Ground-state energy in 16 dimensions of matter with the exponential repulsion exp(−9r)

Identical classical particles lie in 16 dimensions at mean density 1, with the pair energy v(r) = exp(−9r). Bound e₀, the infimum of the energy per particle e over all periodic configurations, with any cell and any number of particles in it.

Bounds are rounded outwards (lower ones down, upper ones up). Gaps come from the printed bounds, and shares of the slack are rounded so that they add up.

The potential is a mixture of Gaussians, v = ∫ exp(−τr²) dμ with dμ = 4.5 exp(−20.25/τ) dτ/√(πτ³). Each is positive and has a positive transform, so it contributes at least the larger of 0 and [(π/τ)⁸ − 1]/2. So split v at τ = π into the narrow part s and the wide part w, with ŵ(k) = ∫₀^π (π/τ)⁸ exp(−π²k²/τ) dμ. Poisson summation gives
e = b + ½ Σ n s(r) + ½ Σ m ŵ(k),
where n is the mean number of partners at distance r, m ≥ 0 is the Bragg intensity at |k| > 0 (1 for each reciprocal vector of a lattice), and transforms use exp(−2πik·x). Both sums are nonnegative, as in Onsager's argument, so e₀ ≥ b = [ŵ(0) − w(0)]/2 ≈ (0.00197537 − 0.00033007)/2, which rounds down to 0.00082265.

Crystals, with both sums taken over all shells and their tails bounded:
crystal | first two r (n) | ½ Σ n s | first two k (m) | ½ Σ m ŵ | e, at most
Barnes–Wall | 1.682 (4320), 2.06 (61440) | 0.0001426 | 1.682 (4320), 2.06 (61440) | 0.0000893 | 0.0010546
D₁₆⁺ | 1.414 (480), 2 (61920) | 0.0003592 | 1.414 (480), 2 (61920) | 0.0001874 | 0.0013693
D₁₆ | 1.354 (480), 1.915 (29152) | 0.0006831 | 1.044 (32), 1.477 (480) | 0.0004408 | 0.0019466
D₁₆* | 1.044 (32), 1.477 (480) | 0.0012579 | 1.354 (480), 1.915 (29152) | 0.0003349 | 0.0024155
ℤ¹⁶ | 1 (32), 1.414 (480) | 0.0020474 | 1 (32), 1.414 (480) | 0.0006872 | 0.0035573

The sums can't both be small. For any radial Schwartz function g, Σ n g(r) − Σ m ĝ(k) = ĝ(0) − g(0), so g ≤ s and ĝ ≥ −ŵ give Cohn and Kumar's bound e₀ ≥ b + [ĝ(0) − g(0)]/2. One shell, the same in r and k, satisfies this identity for every cubic in x = πr² times e⁻ˣ if x² − 15x + 45 = 0 and n = m = eˣ/((1/4)x − 1). The larger root is x = 10.85, so r = 1.8588 and n = 30199. A cubic can thus gain at most (30199/2)(6.280×10⁻⁹ + 4.228×10⁻⁹), which rounds up to 0.000159. With x = πr² and y = πk², the transform takes x, x², x³ times e⁻ˣ to 8 − y, 72 − 18y + y², 720 − 270y + 30y² − y³ times e⁻ʸ. So
g = (−8.73×10⁻⁵ + (7.23×10⁻⁶)x + (1.21×10⁻⁵)x² − (8.57×10⁻⁷)x³) e⁻ˣ has
ĝ = (0.0002247 + (6.36×10⁻⁶)y − (1.361×10⁻⁵)y² + (8.57×10⁻⁷)y³) e⁻ʸ.
Interval arithmetic proves both inequalities for this pair, which gains 0.000156: e₀ ≥ 0.000978.

Optimized polynomials, verified in the same way. Gaps are relative to the correlation energy, 0.0002740, by which the upper bound undercuts the 0.0013286 of uncorrelated particles. The shells (uncertified) are the first with a weight over 0.001 in the relaxed optimum, the cheapest n, m ≥ 0 that obey Poisson's formula to that degree. No configuration need have them.
degree | r (n) | k (m) | lower bound | gap | seconds
3 | 1.859 (3.02×10⁴) | 1.859 (3.02×10⁴) | 0.0009813 | 27% | 0.1
7 | 1.778 (1.29×10⁴), 2.38 (1.06×10⁶) | 1.778 (1.29×10⁴), 2.38 (1.06×10⁶) | 0.0010165 | 14% | 0.2
11 | 1.753 (9825), 2.288 (4.75×10⁵) | 1.753 (9825), 2.288 (4.75×10⁵) | 0.0010270 | 10% | 0.2
19 | 1.741 (8620), 2.243 (3.16×10⁵) | 1.741 (8620), 2.243 (3.16×10⁵) | 0.0010316 | 8.4% | 0.3
31 | 1.74 (8439), 2.235 (292981) | 1.739 (8439), 2.235 (292978) | 0.0010320 | 8.2% | 0.5
So 0.0010320 ≤ e₀ ≤ 0.0010546.

On the Barnes–Wall crystal, the slack n (s − g)/2 or m (ŵ + ĝ)/2 of the last g is shared as 17.3% at r = 1.682, 26.7% at r = 2.06, 7.1% at r = 2.378, 14.0% at k = 1.682, 24.6% at k = 2.06, 6.9% at k = 2.378 and 3.4% farther out.